The order of the low levels of two electrons on four charges 3/4 (line with spacings R, 2R and R, R = 2.5 bohr)

Two electrons move in the continuum around fixed point charges: X(1), X(2), X(3) and X(4) lie on a line in that order, with spacings R, 2R and R, where R = 2.5. In atomic units Ĥ = h₁ + h₂ + 1/r₁₂, with h = −∇²/2 − (3/4)/r_X(1) − (3/4)/r_X(2) − (3/4)/r_X(3) − (3/4)/r_X(4). Energies omit the Coulomb energy among the centres, 2·(9/16)/2.5 + (9/16)/5 + 2·(9/16)/7.5 + (9/16)/10 ≈ 0.769. The point group is D∞h, of whose rotations about the z axis only multiples of 45° are used to sort the states. Levels are numbered 1¹Σg⁺, 2¹Σg⁺, … in each sector. How much of their order can be proved?

Bounds are rounded outwards (lower ones down, upper ones up). Gaps come from the printed numbers.

The states of h below −0.212 are counted by the eigenvalues above 1 of its Birman–Schwinger kernel. Expanding that in 1540 Sturmians, with a bound on the rest, shows that eigenvalue number 27 is at most 0.986, so there are only 26: 6×σg + 4×σu + 3×πu + 2×πg + δg + δu + φu. Gaussian orbitals |i⟩ approximate those, and πg + σg + πu more allow for correlation. Bounds on their residuals prove h ≥ Σ eᵢ|i⟩⟨i| − 0.212(1 − P), where P projects on all 31. These are the main ones used below, with their radius about the centre of charge, their mean inverse distance from each kind of centre (which shows where they sit) and their e:

orbital | √⟨r²⟩ | ⟨1/r_X(1)⟩ | ⟨1/r_X(2)⟩ | e
1σg | 3.74 | 0.34 | 0.46 | −0.8648
1σu | 4.03 | 0.37 | 0.45 | −0.8436
2σg | 4.43 | 0.37 | 0.32 | −0.6216
2σu | 4.90 | 0.38 | 0.37 | −0.5471
1πu | 4.5 | 0.19 | 0.26 | −0.4733
3σg | 5.6 | 0.18 | 0.26 | −0.4064

Without repulsion a configuration has its bare energy, the sum of its e. A state with an electron outside P is only known to lie above −0.8648 − 0.212 = −1.0768, a ceiling on every bound from these orbitals. Bazley's projection restores part of the repulsion: by Cauchy–Schwarz, 1/r₁₂ is at least the operator that is (Q r₁₂ Q)⁻¹ on a set Q of configurations and 0 elsewhere, so that replacement lowers every level. Here Q holds all 961 products, and the true Ĥ in the same space gives upper bounds (25 s). Each gap is relative to the level's distance below the one-electron ion at −0.865.

level | leading configuration (uncertified) | its bare energy | lower | upper | gap
1¹Σg⁺ | (1σg)² 53% | −0.8648 − 0.8648 = −1.7296 | −1.562 | −1.560 | 0.29%
1³Σu⁺ | 1σg 1σu 97% | −0.8648 − 0.8436 = −1.7084 | −1.561 | −1.559 | 0.29%
1¹Σu⁺ | 1σg 1σu 36% | −0.8648 − 0.8436 = −1.7084 | −1.334 | −1.324 | 2.2%
2¹Σg⁺ | 1σg 2σg 27% | −0.8648 − 0.6216 = −1.4864 | −1.321 | −1.308 | 2.9%
1³Σg⁺ | 1σg 2σg 74% | −0.8648 − 0.6216 = −1.4864 | −1.312 | −1.309 | 0.68%
2³Σu⁺ | 1σu 2σg 65% | −0.8436 − 0.6216 = −1.4652 | −1.288 | −1.284 | 0.95%
2¹Σu⁺ | 1σg 1σu 48% | −0.8648 − 0.8436 = −1.7084 | −1.266 | −1.247 | 5.0%
3¹Σg⁺ | (1σu)² 29% | −0.8436 − 0.8436 = −1.6872 | −1.264 | −1.248 | 4.2%
1³Πu | 1σg 1πu 71% | −0.8648 − 0.4733 = −1.3381 | −1.170 | −1.168 | 0.66%
3³Σu⁺ | 1σg 2σu 56% | −0.8648 − 0.5471 = −1.4119 | −1.170 | −1.158 | 4.1%
1¹Πg | 1σu 1πu 56% | −0.8436 − 0.4733 = −1.3169 | −1.163 | −1.161 | 0.68%
1¹Πu | 1σg 1πu 64% | −0.8648 − 0.4733 = −1.3381 | −1.163 | −1.160 | 1.0%
1³Πg | 1σu 1πu 58% | −0.8436 − 0.4733 = −1.3169 | −1.159 | −1.156 | 1.0%
2³Σg⁺ | 1σu 2σu 54% | −0.8436 − 0.5471 = −1.3907 | −1.158 | −1.146 | 4.3%
4¹Σg⁺ | 1σg 3σg 52% | −0.8648 − 0.4064 = −1.2712 | −1.118 | −1.111 | 2.8%
3¹Σu⁺ | 1σu 3σg 41% | −0.8436 − 0.4064 = −1.2500 | −1.112 | −1.106 | 2.5%
3³Σg⁺ | 1σg 3σg 58% | −0.8648 − 0.4064 = −1.2712 | −1.108 | −1.103 | 2.1%
4³Σu⁺ | 1σu 3σg 54% | −0.8436 − 0.4064 = −1.2500 | −1.099 | −1.093 | 2.6%

The same calculation puts every other level at −1.077 or above, so exactly 7·1 + 2·2 + 7·3 + 2·6 = 44 states lie lower, counting each level's spin and spatial degeneracy. The proved order is {1¹Σg⁺, 1³Σu⁺} < 1¹Σu⁺ < {2¹Σg⁺, 1³Σg⁺} < 2³Σu⁺ < {2¹Σu⁺, 3¹Σg⁺} < {1³Πu, 3³Σu⁺, 1¹Πg, 1¹Πu, 1³Πg, 2³Σg⁺} < {4¹Σg⁺, 3¹Σu⁺, 3³Σg⁺} < 4³Σu⁺, with chains of overlapping enclosures in braces. Within braces, 1³Πu lies below 1¹Πg and 1¹Πu; 1¹Πg and 1¹Πu lie below 1³Πg and 2³Σg⁺; 4¹Σg⁺ lies below 3³Σg⁺. Repulsion puts 1¹Πg below 2³Σg⁺, although 1σu 1πu starts 0.0738 above 1σu 2σu.

Separate Temple–Lehmann bounds with correlated Gaussians narrow 1¹Σg⁺ to [−1.56014815, −1.56014646], 1³Σu⁺ to [−1.55941664, −1.55941544] and 1¹Σu⁺ to [−1.3268153, −1.3267635]. That sharpens the order to 1¹Σg⁺ < 1³Σu⁺ < 1¹Σu⁺ < {2¹Σg⁺, 1³Σg⁺} < 2³Σu⁺ < {2¹Σu⁺, 3¹Σg⁺} < {1³Πu, 3³Σu⁺, 1¹Πg, 1¹Πu, 1³Πg, 2³Σg⁺} < {4¹Σg⁺, 3¹Σu⁺, 3³Σg⁺} < 4³Σu⁺. Within braces, 1³Πu lies below 1¹Πg and 1¹Πu; 1¹Πg and 1¹Πu lie below 1³Πg and 2³Σg⁺; 4¹Σg⁺ lies below 3³Σg⁺.

Where one configuration makes up at least half of both a triplet and a singlet of the same symmetry, the best of these enclosures test Hund's rule. The means are those of the pure configuration in each spin:

configuration | levels | ⟨r₁₂⟩ | ⟨1/r₁₂⟩ | singlet − triplet | lower level
1σg 1πu | 1³Πu, 1¹Πu | 5.57, 5.18 | 0.215, 0.253 | [0.005, 0.010] | triplet
1σu 1πu | 1³Πg, 1¹Πg | 5.60, 5.51 | 0.214, 0.240 | [−0.007, −0.002] | singlet
1σg 3σg | 3³Σg⁺, 4¹Σg⁺ | 6.24, 6.16 | 0.192, 0.229 | [−0.015, −0.003] | singlet